A conformal image of the disc, of degree 3

The region is the image of |z| < 1 under f = z + 3z²/8 + z³/6. Bound the lowest eigenvalue λ of the continuum −∇² with a hard wall.

Bounds are rounded outwards (lower ones down, upper ones up). Gaps and percentages come from the printed bounds.

Here f′ = 1 + 3z/4 + z²/2. As (1 − z)f′ = 1 − z/4 − z²/4 − z³/2 has a positive real part, f is close-to-convex and so one-to-one (Kaplan). Pulled back to the disc, with z = r exp(iθ), the problem is −∇²ψ = λ|f′|²ψ. The area is π(1 + 9/32 + 1/12) ≤ 1.36459π, so with j = 2.4048255…, Faber–Krahn gives λ ≥ j²/1.36459 ≥ 4.238. The trial state 1 − r² gives λ ≤ 1/(1/6 + 3/128 + 1/240) ≤ 5.148. The torsion function solves −∇²w₁ = |f′|² term by term:

source | term of w₁ | ∫source×w₁/π
1 | (1 − r²)/4 | 59/384
9r²/16 | 9(1 − r⁴)/256 | 0.02955
r⁴/4 | (1 − r⁶)/144 | 0.00667
3r/2 × cos θ | 3(r − r³)/16 × cos θ | 15/512
3r³/4 × cos θ | (r − r⁵)/32 × cos θ | 19/2560
r² × cos 2θ | (r² − r⁴)/12 × cos 2θ | 1/288

The last column adds up to m₁ ≤ 0.23006. The disc with the same torsional rigidity πm₁ has a lower level (Kohler-Jobin), so λ ≥ j²/√(8m₁) ≥ 4.2628. Iterate −∇²wₙ₊₁ = |f′|²wₙ exactly, with mₙ = ∫|f′|²wₙ/π and m₀ = area/π. Then wₙ has the energy m₂ₙ₋₁/m₂ₙ, an upper bound, and the variance m₂ₙ₋₂/m₂ₙ − (m₂ₙ₋₁/m₂ₙ)². From below, Payne–Rayner's (∫ψ)² ≥ (4π/λ)∫ψ² gives λ²ⁿ⁺¹ ≥ 4/m₂ₙ, and Temple can use λ₂ ≥ 8.47, twice Faber–Krahn's bound (Krahn–Szegő).

n | m₂ₙ₋₁ | m₂ₙ | variance | Payne–Rayner | Temple | upper | Temple's gap/upper | time so far
1 | 0.2300596 | 0.05183115 | 6.626 | 4.2575 | 2.795 | 4.439 | 37% | 1 ms
2 | 0.01204832 | 0.002814921 | 0.0932 | 4.2708 | 4.257 | 4.2802 | 0.54% | 4 ms
3 | 0.0006582715 | 0.0001539640 | 0.00317 | 4.2723 | 4.27473 | 4.27549 | 0.018% | 10 ms

The best mixtures of the first two, three and four iterates put λ in [4.265, 4.277], [4.275285, 4.275314] and [4.275312, 4.275313]. Against the last upper bound, Faber–Krahn is 0.87% too low, and Kohler-Jobin 0.29%.